Second-order bounds on the quadrupole moment Θ_xx of boron trifluoride

Boron trifluoride, BF₃, is trigonal planar, in the yz plane with one bond along z. It has B–F = 1.31 Å. Ĥ is the Coulomb Hamiltonian of 10 electrons (22 more are frozen) in 8 orbitals: 4e′⁴ 1e″⁴ 1a₂′² of Hartree–Fock (RHF) in cc-pVDZ, and the span of their 3 most occupied MP2 natural virtuals. Its rounded integrals define a finite-basis problem, not the continuum one. Energies are in Eh, with totals counted from E(RHF) = −323.201 Eh. The Fock levels are 4e′ −0.696 (100% on F), 1e″ −0.682 (100% on F), 1a₂′ −0.657 (100% on F), 2a₂″ 0.614 and 5e′ 1.011. Percentages are uncertified weights of orbitals on sets of like atoms and, below, of vectors in excitations i → a of the RHF determinant (only the largest are listed).

ψ is the lowest of 318 ¹A₁ states (in C₂v), and A is the quadrupole moment Θ_xx, ½Σq(3x² − r²) over all charges q, about the centre of nuclear charge (in ea₀²). Operators are projected on these states. Enclose ⟨A⟩ in ψ with a width quadratic in the error of the trial states φ: configuration interaction truncated by excitation rank. A sharp floor under the second level may be used. Bounds are rounded outwards. Widths are taken from the printed bounds; other table entries, intermediate steps and diagnostics use unrounded values.

As exceptions, shares of the width and ratios quoted in the text come from the printed numbers. The bound s on the sine of φ's angle to ψ is rounded up.

The one-electron matrix of A has the rounded eigenvalues 0.35, 2.34 (×2), 2.66 (×2), 3.36 (×2), 3.41, and the nuclei and frozen electrons add −26.25. Filling the unrounded ones from either end with 5 pairs gives A₋ = −5.6 ≤ A ≤ A₊ = 4.7. The second ¹A₁ level (88% 1e″ → 2a₂″), rounded down, is β = 0.933. A verified Cholesky factorization of Ĥ − β plus a rank-one term proves that only ψ lies below it (this step needs the whole matrix, and is not timed below). Let E and a be the means in φ, r = (Ĥ − E)φ, σ = ‖r‖ and f = (A − a)φ. By Temple and Eckart, the sine of φ's angle to ψ is at most s = σ/√(σ² + (β − E)²).

For x ⊥ φ, subtracting [Ĥ, |x⟩⟨φ| − |φ⟩⟨x|] from A leaves ⟨A⟩ unchanged since ψ is an eigenstate (the hypervirial theorem). In φ, the mean becomes a′ = a − 2⟨r, x⟩ and the spread ρ = ‖f − Kx‖, where K is Ĥ − E projected off φ. Splitting ψ along and across φ then puts ⟨A⟩ between a′ ∓ 2sρ + s²(A∓ − a′ ∓ 2σ‖x‖), and solving Kx ≈ f removes the term linear in s.

CISDT has E = −0.0368 and σ = 0.03773, so s = 0.03773/√(0.03773² + 0.9698²) ≈ 0.0389. It has a = 3.3026, ‖f‖ = 0.3187 and ⟨r, f⟩ = 1.46×10⁻⁵. On f, K has mean 2.5096 and root mean square 2.5654, so the best multiple is x = (2.5096/2.5654²) f = 0.381 f, with ρ = 0.3187×√(1 − (2.5096/2.5654)²) ≈ 0.0661. With x minimizing ρ among m vectors f, Kf, …:
m | ms | ρ | ‖x‖ | a′ | 2sρ | lower | upper
0 | – | 0.319 | 0 | 3.3026 | 0.0248 | 3.264 | 3.330
1 | 0.5 | 0.0661 | 0.122 | 3.3026 | 0.00514 | 3.283 | 3.310
2 | 1 | 0.0310 | 0.130 | 3.3020 | 0.00241 | 3.286 | 3.307
4 | 3 | 0.00699 | 0.136 | 3.3022 | 0.000544 | 3.288 | 3.305
8 | 4 | 0.000121 | 0.137 | 3.3021 | 9.44×10⁻⁶ | 3.288 | 3.305

At m = 4 the bounds are 3.3022 − 0.000544 − 0.00151×(8.90 + 0.010) and 3.3022 + 0.000544 + 0.00151×(1.40 + 0.010). The two terms in ρ are then 6.4% of the width, against 75% at m = 0. The last x is 31% 1e″² → 2a₂″², 24% 4e′ → 5e′ and 19% 1e″ 1a₂′ → 2a₂″ 5e′, and its largest contributions to a′ − a are −0.00012 (4e′ 1e″² 1a₂′ → 2a₂″² 5e′²), −9.0×10⁻⁵ (4e′² 1e″ 1a₂′ → 2a₂″ 5e′³) and −5.8×10⁻⁵ (4e′² 1e″² → 2a₂″² 5e′²).

Diagonalization gives 3.301906, from which these errors are counted. Each row uses the first m within 15% of its best width, and the last column divides its width by 0.0323, the distance from RHF's 3.3342 to the uncertified true 3.3019 (A₋ or A₊ marks a bound no better than that):
φ | dimension | σ | s | error of a | of the last a′ | width at m = 0 | m used | lower | upper | relative width
RHF | 1 | 0.319 | 0.324 | 0.032 | 0.034 | 1.3 | 0 | 2.3 | 3.6 | 40
CISD | 41 | 0.0650 | 0.0669 | 0.0027 | 0.00094 | 0.14 | 4 | 3.261 | 3.311 | 1.5
CISDT | 124 | 0.0377 | 0.0389 | 0.00066 | 0.00024 | 0.066 | 4 | 3.288 | 3.305 | 0.53
CISDTQ | 244 | 0.00630 | 0.00650 | 2.5×10⁻⁵ | 5.4×10⁻⁶ | 0.0089 | 8 | 3.30153 | 3.30198 | 0.014
CISDTQ5 | 301 | 0.00137 | 0.00141 | 9.1×10⁻⁷ | 2.0×10⁻⁷ | 0.0020 | 8 | 3.301888 | 3.301909 | 0.00065

For RHF the commutator gains less than 15%. From CISD to CISDTQ5, s falls 47-fold, the plain width 70-fold and the corrected one 2400-fold. The RHF value, 3.3341853, is first excluded by CISD, and CISDTQ5 proves that correlation in this space lowers ⟨A⟩ by 0.032276 to 0.032298 ea₀². ⟨A⟩ is positive, as RHF is the first to prove. Of the uncertified shift, −0.0323, changes of occupation (chiefly 4e′ −0.008, 1e″ −0.011, 1a₂′ −0.008, 2a₂″ +0.011 and 5e′ +0.017) supply −0.0339. The other 0.0016 is off-diagonal, A_pq times the density matrix, with its largest term from 4e′–5e′ (4×0.0524×0.00772 ≈ 0.0016).

Changing B–F from 1.31 Å, with new orbitals, CISDTQ5 gives:
B–F | RHF | range | s | m | ρ | a′ | lower | upper
1.10 Å | 2.407 | [−4.36, 4.62] | 0.0013 | 8 | 4.5×10⁻⁵ | 2.385345 | 2.385333 | 2.385349
1.50 Å | 4.443 | [−6.9, 4.6] | 0.0013 | 8 | 7.5×10⁻⁵ | 4.405145 | 4.405128 | 4.405146

So ⟨A⟩ rises at each step from 1.10 Å to 1.50 Å.